Ground-state bootstrap of a soft mode with two components

On the whole of ℝ², with ħ = 1, H = ½(p_x² + p_y²) + V and
  V = 2(x² + y²) − 0.1(x² + y²)² + 0.5(x² + y²)³.
Bound the ground energy E₀ on both sides.

Bounds, including derived ones, are rounded outwards (lower ones down, upper ones up). Widths and growth factors come from the printed numbers, and keep two significant digits.

Expanded, V = 0.5x⁶ + 1.5x⁴y² + 1.5x²y⁴ + 0.5y⁶ − 0.1x⁴ − 0.2x²y² − 0.1y⁴ + 2x² + 2y². The ground state is invariant under y → −y, x → −x and (x, y) → (y, x). The partial derivatives of V are
  V_x = 3x⁵ + 6x³y² + 3xy⁴ − 0.4x³ − 0.4xy² + 4x
  V_y = 3x⁴y + 6x²y³ + 3y⁵ − 0.4x²y − 0.4y³ + 4y
Stationarity, ⟨[H, O]⟩ = 0, gives
  O = xp_x: ⟨p_x²⟩ = 3⟨x⁶⟩ + 6⟨x⁴y²⟩ + 3⟨x²y⁴⟩ − 0.4⟨x⁴⟩ − 0.4⟨x²y²⟩ + 4⟨x²⟩
So E₀ = ⟨ε⟩, with ε = 2x⁶ + 6x⁴y² + 6x²y⁴ + 2y⁶ − 0.3x⁴ − 0.6x²y² − 0.3y⁴ + 4x² + 4y².

Every state has ⟨O†O⟩ ≥ 0, and the ground state also has ⟨O†[H, O]⟩ ≥ 0, as O cannot lower its energy. For O = ∂_x + W, with a polynomial W, these are ⟨P⟩ ≥ 0 and ⟨N⟩ ≥ 0, where
  P = xV_x + W² − W_x, N = ½V_xx − 2WV_x + 0.5|∇W|², and likewise in the other variables.

From below:
  O = ∂_x + 2.1x + 0.3x³ + 0.3xy²: P₁ = 3.09x⁶ + 6.18x⁴y² + 3.09x²y⁴ + 0.86x⁴ + 0.86x²y² + 7.51x² − 0.3y² − 2.1
  O = ∂_y + 2.1y + 0.3x²y + 0.3y³: P₂ = 3.09x⁴y² + 6.18x²y⁴ + 3.09y⁶ + 0.86x²y² + 0.86y⁴ − 0.3x² + 7.51y² − 2.1
  ε − 0.51P₁ − 0.51P₂ = 0.4241x⁶ + 1.2723x⁴y² + 1.2723x²y⁴ + 0.4241y⁶ − 0.7386x⁴ − 1.4772x²y² − 0.7386y⁴ + 0.3229x² + 0.3229y² + 2.142
This equals 2.142 + Σ vᵀGv, where the positive pivots of G's Gaussian elimination show that it is a sum of squares:
  v = (xy², x³, x), G = [0.4323, 0.42115, −0.3686; 0.42115, 0.4241, −0.3693; −0.3686, −0.3693, 0.3229], pivots ≈ 0.43, 0.014, 0.0011
  v = (y³, x²y, y), G = [0.4241, 0.42, −0.3693; 0.42, 0.43, −0.37; −0.3693, −0.37, 0.3229], pivots ≈ 0.42, 0.014, 2.2×10⁻⁵
Hence E₀ ≥ 2.142.

From above:
  O = ∂_x + 2.6x: N₃ = −15.6x⁶ − 31.2x⁴y² − 15.6x²y⁴ + 9.58x⁴ + 11.08x²y² + 1.5y⁴ − 21.4x² − 0.2y² + 5.38
  O = ∂_y + 2.6y: N₄ = −15.6x⁴y² − 31.2x²y⁴ − 15.6y⁶ + 1.5x⁴ + 11.08x²y² + 9.58y⁴ − 0.2x² − 21.4y² + 5.38
  −ε − 0.22N₃ − 0.22N₄ = 1.432x⁶ + 4.296x⁴y² + 4.296x²y⁴ + 1.432y⁶ − 2.1376x⁴ − 4.2752x²y² − 2.1376y⁴ + 0.752x² + 0.752y² − 2.3672
This equals −2.41 + Σ vᵀGv:
  v = (y², x², 1), G = [0.0664, 0.0624, −0.04885; 0.0624, 0.0664, −0.04885; −0.04885, −0.04885, 0.0428], pivots ≈ 0.066, 0.0078, 0.0057
  v = (xy², x³, x), G = [1.45, 1.423, −1.1; 1.423, 1.432, −1.102; −1.1, −1.102, 0.8497], pivots ≈ 1.5, 0.035, 9.8×10⁻⁴
  v = (y³, x²y, y), G = [1.432, 1.423, −1.102; 1.423, 1.45, −1.1; −1.102, −1.1, 0.8497], pivots ≈ 1.4, 0.036, 9.8×10⁻⁴
Hence E₀ ≤ 2.41.

Give weight 1 to x and y and weight 3 to each momentum. Both conditions, for all O up to a total weight, and stationarity, for products of two such O, form a semidefinite program in the moments. Its least and greatest ⟨H⟩ bound E₀, and its duals are checked exactly. The width between the bounds is relative to the zero-point energy, E₀ − min V ≈ 2.19.

constraints | free moments | lower | upper | width | seconds
⟨V⟩ with position moments only | 5 | −0.0001 | none | — | 0.02
weight 3, without ⟨O†[H, O]⟩ ≥ 0 | 5 | 2.143 | none | — | 0.02
weight 3 (12 operators) | 7 | 2.143 | 2.38 | 0.11 | 0.04
weight 4 (21 operators) | 12 | 2.181 | 2.205 | 0.011 | 0.08
weight 5 (33 operators) | 18 | 2.19198 | 2.19310 | 5.1×10⁻⁴ | 0.1
weight 6 (51 operators) | 24 | 2.192243 | 2.192288 | 2.1×10⁻⁵ | 0.2
weight 7 (75 operators) | 33 | 2.19225456 | 2.19225463 | 3.2×10⁻⁸ | 0.4

Trial states give E₀ ≤ 2.1962 (Hartree product) and E₀ ≤ 2.19225459 (44 oscillator states a variable). The bootstrap's upper bound passes the first at weight 5.

With constraints left out at weight 5, each bound's distance from the opposite end of the best interval, [2.19225456, 2.19225459], grows by the factor in brackets:

restriction | lower | upper
momenta appear in no product | 2.1883 (×14) | 2.38 (×220)
no O above weight 3 mixes variables | 2.179 (×48) | 2.238 (×54)
⟨O†O⟩ only without momenta | 1.78 (×1500) | 2.31 (×140)
⟨O†[H, O]⟩ ≥ 0 only to weight 4, stationarity kept | 2.19198 (×1.0) | 2.1994 (×8.5)
⟨O†O⟩ only to weight 4 | 2.182 (×37) | 2.204 (×14)

The same constraints bound other means. The further columns are uncertified.

mean of | certified at weight 5 | a loose optimum at weight 3, without ⟨O†[H, O]⟩ ≥ 0 | Hartree product state
x² | [0.20237, 0.20273] | 0.21 | 0.20
x²y² | [0.03848, 0.03863] | 0.043 | 0.040
x⁴ | [0.11553, 0.11583] | 0.13 | 0.11
p_x² | [1.2462, 1.2474] | 1.20 | 1.25

The covariance of x² and y² is in [−0.00262, −0.00232], so they are anticorrelated. O = x − 0.07x³ − 0.07xy² has zero mean, ⟨O[H, O]⟩ ≤ 0.4472 and ⟨O²⟩ ≥ 0.1815, so E₁ − E₀ ≤ 2.464 (diagonalization gives 2.462). The harmonic approximation min V + ½Σω, with min V ≈ 0 and ω ≈ 2, 2, gives 2, which is provably too low.